The mixture A₁₀B in a two-dimensional trap, with Gaussian forces

Ten bosons A of mass 1 and one particle B of mass 3 move in ℝ², each with p²/2m + ½mx² (ħ = ω = 1). A pair at distance r has V = −0.4 exp(−r²) for AA and V = −0.4 exp(−r²) for AB. E is the ground-state energy.

Bounds, including those on the pairs' levels, are rounded outwards (lower ones down, upper ones up). The gap and percentages come from the printed numbers.

The total mass is 10 + 3 = 13. Post's identity makes H − 1 a sum of pair terms ½wp² + ½kr² + V, with k = mm′/13 and w = (m + m′)²/(13mm′). Bazley's projection certifies their levels.
pair | number | k | w | √(wk) | first order | level ≥
AA | 45 | 1/13 | 4/13 | 0.1538 | 0.1538 − 0.1333 | −0.0119
AB | 10 | 3/13 | 16/39 | 0.3077 | 0.3077 − 0.1714 | 0.1184
So E ≥ 1 − 45 × 0.0119 + 10 × 0.1184 = 1.6485.

The internal kinetic energy of A₁₀ can be reshared, since any normalized mix of pᵢ − P/N, pⱼ − P′/N′ and two species' relative momentum is conjugate to r, with P and P′ their total momenta. A share s from N bosons of total mass M gives like pairs w = 4s/M, and n unlike pairs √w = Σ√(s(N − 1)²/Mn) + √((M + M′)²/13MM′n). A gives 0.84 (was 10/13) to AA and 0.16 (was 3/13) to AB (0.21 s to optimize).
pair | w, rounded down | √(wk) | first order | level ≥
AA | 0.84 × 2/5 ≥ 0.33600 | 0.1608 | 0.1608 − 0.1295 | 0.0005
AB | [√(0.16 × 81/100) + √(13/300)]² ≥ 0.32281 | 0.2729 | 0.2729 − 0.1833 | 0.0699
Now E ≥ 1 + 45 × 0.0005 + 10 × 0.0699 = 1.7215.

From above take exp(−½Σar²), with a = 0.14 for AA and 0.33 for AB. A pair has ⟨r²⟩ = R and ⟨exp(−r²)⟩ = (1 + R)^(−1), where R is its resistance in a network of conductances a. Modes within A have stiffness 10 × 0.14 + 1 × 0.33 = 1.73. Energies are rounded up.
pair | R | (1/2)a(1/m + 1/m′) | (1/2)kR | ⟨V⟩ | all such pairs
AA | 2/1.73 ≈ 1.156 | 0.14000 | 0.04447 | −0.18552 | −0.04725
AB | (9/10)/1.73 + 1/3.300 ≈ 0.8233 | 0.22000 | 0.09500 | −0.21938 | 0.95620
With the centre of mass, E ≤ 1.9090.

So 1.7215 ≤ E ≤ 1.9090. The gap 0.1875 is 1.8% of the trial state's Σ|⟨V⟩| = 10.5, and resharing closed 28% of Post's. Gaussians of the unrounded widths overshoot the reshared levels by totals of 0.1696 for AA and 0.0178 for AB, leaving 0.0001 for the trial state's extra kinetic energy and rounding.

Changing only AB gives:
V for AB | A's share to AB | Post | reshared | upper
0.4 exp(−r²) | 0.041 | 5.060 | 5.631 | 5.890
−0.2 exp(−r²) | 0.13 | 2.637 | 2.803 | 2.984
−0.8 exp(−r²) | 0.23 | −0.550 | −0.552 | −0.345